Twelve impenetrable particles of unequal masses

Point particles of masses 1, 1, 6, 3, 2, 1, 3, 6, 1, 6, 2 and 4 keep that order in a hard box of length 1. H = −Σ(1/mᵢ)∂ᵢ², and ψ vanishes at every contact, so this is a billiard in a 12-simplex. Bound its ground energy E, in units of π².

Bounds are rounded outwards (lower ones down, upper ones up). Percentages come from the printed bounds.

Equal masses m are free fermions with E = 650/m, and adding mass lowers E, so 325/3 ≤ E ≤ 650.

Let s₀, …, s₁₂ be the gaps. Their product φ is positive, and its local energy Hφ/φ, whose minimum is a lower bound (Barta), is 2/(s₀s₁) + 2/(s₁s₂) + 1/(3s₂s₃) + 2/(3s₃s₄) + 1/(s₄s₅) + 2/(s₅s₆) + 2/(3s₆s₇) + 1/(3s₇s₈) + 2/(s₈s₉) + 1/(3s₉s₁₀) + 1/(s₁₀s₁₁) + 1/(2s₁₁s₁₂). Apply AM–GM with the weights (8, 6, 2, 5, 4, 7, 4, 2, 8, 2, 5, 4)/57. The resulting monomial is least at s = (8, 14, 8, 7, 9, 11, 11, 6, 10, 10, 7, 9, 4)/114, so π²E ≥ 8×57³/(4⁴·6¹²·7²¹·8³⁶·9¹⁸·10²⁵·11²²·12¹⁰·14¹⁴·15⁵·16⁴)^(1/57), or E ≥ 194.1.

Dropping the kinetic energy of every (k + 1)-th particle turns it into a wall that may stand anywhere. A block between walls costs e/length², and by Hölder the blocks together cost at least (Σ∛e)³. Unequal blocks are triangles and tetrahedra, certified by finite elements. Their e and all cube roots are rounded down.

k | frozen particles | blocks' masses and e | cost
1 | 1, 3, 5, 7, 9, 11 | (1) 1; (3) 1/3; (1) 1; (6) 1/6; (6) 1/6; (4) 1/4 | (1 + 0.693 + 1 + 0.550 + 0.550 + 0.629)³ ≥ 86.46
1 | 2, 4, 6, 8, 10, 12 | (1) 1; (6) 1/6; (2) 1/2; (3) 1/3; (1) 1; (2) 1/2 | (1 + 0.550 + 0.793 + 0.693 + 1 + 0.793)³ ≥ 112.6
2 | 1, 4, 7, 10 | (1, 6) 2.475; (2, 1) 3.643; (6, 1) 2.475; (2, 4) 1.821 | (1.352 + 1.538 + 1.352 + 1.221)³ ≥ 163.0
2 | 2, 5, 8, 11 | (1) 1; (6, 3) 1.214; (1, 3) 3.111; (1, 6) 2.475; (4) 1/4 | (1 + 1.066 + 1.459 + 1.352 + 0.629)³ ≥ 166.9
2 | 3, 6, 9, 12 | (1, 1) 5; (3, 2) 2.062; (3, 6) 1.214; (6, 2) 1.555 | (1.709 + 1.272 + 1.066 + 1.158)³ ≥ 141.0
3 | 1, 5, 9 | (1, 6, 3) 6.416; (1, 3, 6) 6.090; (6, 2, 4) 3.962 | (1.858 + 1.826 + 1.582)³ ≥ 146.0
3 | 2, 6, 10 | (1) 1; (6, 3, 2) 4.415; (3, 6, 1) 6.416; (2, 4) 1.821 | (1 + 1.640 + 1.858 + 1.221)³ ≥ 187.0
3 | 3, 7, 11 | (1, 1) 5; (3, 2, 1) 8.116; (6, 1, 6) 4.941; (4) 1/4 | (1.709 + 2.009 + 1.703 + 0.629)³ ≥ 221.4
3 | 4, 8, 12 | (1, 1, 6) 8.718; (2, 1, 3) 7.924; (1, 6, 2) 7.398 | (2.058 + 1.993 + 1.948)³ ≥ 215.8

Each particle moves in k of its k + 1 rows, so E ≥ 86.46 + 112.6 ≥ 199.0, E ≥ (163.0 + 166.9 + 141.0)/2 ≥ 235.4 and E ≥ (146.0 + 187.0 + 221.4 + 215.8)/3 ≥ 256.7. From above, try Πsᵃ, with a power a for each gap.

gap | adjacent Σ1/m | a | Σ(1/m)/(2a − 1) | mean s
s₀ | 1 | 3/2 | 1/2 | 4/51 = 0.078
s₁ | 1 + 1 = 2 | 2 | 2/3 | 5/51 = 0.098
s₂ | 1 + 1/6 = 7/6 | 3/2 | 7/12 | 4/51 = 0.078
s₃ | 1/6 + 1/3 = 1/2 | 5/4 | 1/3 | 3.5/51 = 0.069
s₄ | 1/3 + 1/2 = 5/6 | 3/2 | 5/12 | 4/51 = 0.078
s₅ | 1/2 + 1 = 3/2 | 7/4 | 3/5 | 4.5/51 = 0.088
s₆ | 1 + 1/3 = 4/3 | 7/4 | 8/15 | 4.5/51 = 0.088
s₇ | 1/3 + 1/6 = 1/2 | 5/4 | 1/3 | 3.5/51 = 0.069
s₈ | 1/6 + 1 = 7/6 | 3/2 | 7/12 | 4/51 = 0.078
s₉ | 1 + 1/6 = 7/6 | 3/2 | 7/12 | 4/51 = 0.078
s₁₀ | 1/6 + 1/2 = 2/3 | 5/4 | 4/9 | 3.5/51 = 0.069
s₁₁ | 1/2 + 1/4 = 3/4 | 5/4 | 1/2 | 3.5/51 = 0.069
s₁₂ | 1/4 | 1 | 1/4 | 3/51 = 0.059

With Σ(2a + 1) = 51 and the fourth column's sum, Dirichlet's integral gives π²E ≤ 50×49×(1139/180)/4. A polynomial factor improves on it:

degree | terms | E ≤ | excess over 256.7 | time
0 | 1 | 392.7 | 53% | 10 ms
1 | 13 | 387.7 | 51% | 10 ms
2 | 91 | 356.4 | 39% | 30 ms
3 | 455 | 348.2 | 36% | 0.6 s

So 256.7 ≤ E ≤ 348.2, where the lower bound is that of k = 3. The last trial state has the mean gaps (0.079, 0.101, 0.083, 0.064, 0.075, 0.090, 0.088, 0.064, 0.082, 0.082, 0.069, 0.071, 0.052).